A wire network of seven cells at flux 1/10 per square

· 1 2 3
· 4 5 ·
6 7 · ·

Equal digits mark the unit squares of one cell, and thin wires follow the cells' outlines. With f = 1/10 flux quanta per square, bound the lowest eigenvalue λ of (−i d/ds − a)², where a is the vector potential along a wire and junctions are Kirchhoff. In a superconductor, λ sets the Little–Parks shift of Tc.

Bounds are rounded outwards (lower ones down, upper ones up). Percentages come from the printed bounds.

From the picture's lower left corner, the junctions are at A(2, 3), B(3, 3), C(1, 2), D(2, 2), E(3, 2), F(1, 1), G(2, 1), H(1, 0). A ring of length P whose flux is δ from an integer costs at least (2πδ/P)². Share out each wire's kinetic energy among rings:

cells enclosed | wires | P | flux | level | share | share×level ≥
1 | AC AD CD | 4 | 1/10 | π²/400 | 1/2 | 0.0123
3 | BE BE′ | 4 | 1/10 | π²/400 | 1/2 | 0.0123
5 | DE DG EG | 4 | 1/10 | π²/400 | 1/2 | 0.0123
6 | FH FH′ | 4 | 1/10 | π²/400 | 1/2 | 0.0123
7 | FG FH GH | 4 | 1/10 | π²/400 | 1/6 | 0.0041
2, 3 | AB AD BE′ DE | 6 | 1/5 | π²/225 | 1/6 | 0.0073
6, 7 | FG FH′ GH | 6 | 1/5 | π²/225 | 1/6 | 0.0073
4, 6, 7 | CD CF DG FH′ GH | 8 | 3/10 | 9π²/1600 | 1/6 | 0.0092
1, 2, 3, 4 | AB AC BE′ CF DE DG FG | 10 | 2/5 | 4π²/625 | 1/6 | 0.0105
1, 2, 4, 5 | AB AC BE CF EG FG | 8 | 2/5 | π²/100 | 1/6 | 0.0164
1, 2, 4, 7 | AB AC BE CF DE DG FH GH | 10 | 2/5 | 4π²/625 | 1/6 | 0.0105
2, 3, 4, 5, 7 | AB AD BE′ CD CF EG FH GH | 12 | 1/2 | π²/144 | 1/6 | 0.0114
2, 4, 5, 6, 7 | AB AD BE CD CF EG FH′ GH | 12 | 1/2 | π²/144 | 1/6 | 0.0114

No wire's shares may exceed 1 in all, and each wire collects share×level from every ring through it. The phase θ is for later.

wire | cells beside it | ℓ | θ = 2πf∫x dy | share used | cost per probability
AB | 2 | 1 | 0 | 1 | 0.0073 + 0.0105 + 0.0164 + 0.0105 + 0.0114 + 0.0114 = 0.0675
AC | 1 | 2 | −π/5 | 1 | 0.0123 + 0.0105 + 0.0164 + 0.0105 = 0.0497
AD | 1, 2 | 1 | −2π/5 | 1 | 0.0123 + 0.0073 + 0.0114 + 0.0114 = 0.0424
BE | 2, 3 | 1 | −3π/5 | 1 | 0.0123 + 0.0164 + 0.0105 + 0.0114 = 0.0506
BE′ | 3 | 3 | −4π/5 | 1 | 0.0123 + 0.0073 + 0.0105 + 0.0114 = 0.0415
CD | 1, 4 | 1 | 0 | 1 | 0.0123 + 0.0092 + 0.0114 + 0.0114 = 0.0443
CF | 4 | 1 | −π/5 | 1 | 0.0092 + 0.0105 + 0.0164 + 0.0105 + 0.0114 + 0.0114 = 0.0694
DE | 2, 5 | 1 | 0 | 1 | 0.0123 + 0.0073 + 0.0105 + 0.0105 = 0.0406
DG | 4, 5 | 1 | −2π/5 | 1 | 0.0123 + 0.0092 + 0.0105 + 0.0105 = 0.0425
EG | 5 | 2 | −3π/5 | 1 | 0.0123 + 0.0164 + 0.0114 + 0.0114 = 0.0515
FG | 4, 7 | 1 | 0 | 2/3 | 0.0041 + 0.0073 + 0.0105 + 0.0164 = 0.0383
FH | 6, 7 | 1 | −π/5 | 1 | 0.0123 + 0.0041 + 0.0105 + 0.0114 = 0.0383
FH′ | 6 | 3 | 0 | 1 | 0.0123 + 0.0073 + 0.0092 + 0.0114 = 0.0402
GH | 7 | 2 | −2π/5 | 1 | 0.0041 + 0.0073 + 0.0092 + 0.0105 + 0.0114 + 0.0114 = 0.0539

The cheapest wire bounds the whole, so λ ≥ 0.0383, set by FG and FH. From above, London's trial state has constant modulus. If its phase winds (0, 0, 0, 0, 0, 0, 0) times around the cells, its loop currents 2πj obey Kirchhoff's equations, with lengths as resistances and winding − flux as the source:

4j₁ − j₂ − j₄ = −1/10
−j₁ + 4j₂ − j₃ − j₅ = −1/10
−j₂ + 4j₃ = −1/10
−j₁ + 4j₄ − j₅ − j₇ = −1/10
−j₂ − j₄ + 4j₅ = −1/10
4j₆ − j₇ = −1/10
−j₄ − j₆ + 4j₇ = −1/10

Thus j ≈ (−0.05768, −0.06409, −0.04102, −0.06661, −0.05768, −0.03777, −0.05110), and Σj×(right side) ≈ 0.037595. Times 4π², over the total length 21, this gives λ ≤ 0.07068. The windings (0, 0, 0, 0, 1, 0, 0) give the next-lowest value, 0.4096.

Solving on each wire gives an exact count. The levels below k² number Σ⌊kℓ/π⌋ plus the negative pivots of the Hermitian matrix with diagonal Σ cot kℓ and off-diagonals −Σexp(iθ)/sin kℓ.

Here every kℓ is below π, so only the pivots count.

k | pivots, A to H | count
0.264 | 9.11, 6.77, 8.58, 10.2, 3.95, 9.59, 3.92, 0.0026 | 0
0.2641 | 9.11, 6.77, 8.57, 10.2, 3.95, 9.59, 3.92, −0.0014 | 1

The count gives 0.069696 ≤ λ ≤ 0.069749. The rings reach 55% of that upper bound, and London's exceeds it by 1.3%.

The three methods at this and other fields:

flux f | rings' bound, best shares | λ | London's bound | windings
1/16 | 0.0161 | 0.0274 to 0.0275 | 0.0277 | (0, 0, 0, 0, 0, 0, 0)
1/10 | 0.0409 | 0.069696 to 0.069749 | 0.0707 | (0, 0, 0, 0, 0, 0, 0)
1/8 | 0.0620 | 0.107 to 0.108 | 0.111 | (0, 0, 0, 0, 0, 0, 0)
3/16 | 0.113 | 0.227 to 0.228 | 0.249 | (0, 0, 0, 0, 0, 0, 0)
1/4 | 0.178 | 0.308 to 0.309 | 0.412 | (0, 0, 0, 1, 0, 0, 0)
3/8 | 0.187 | 0.431 to 0.432 | 0.523 | (0, 1, 0, 1, 0, 0, 0)
1/2 | 0.333 | 0.472 to 0.473 | 0.567 | (0, 1, 0, 1, 0, 1, 0)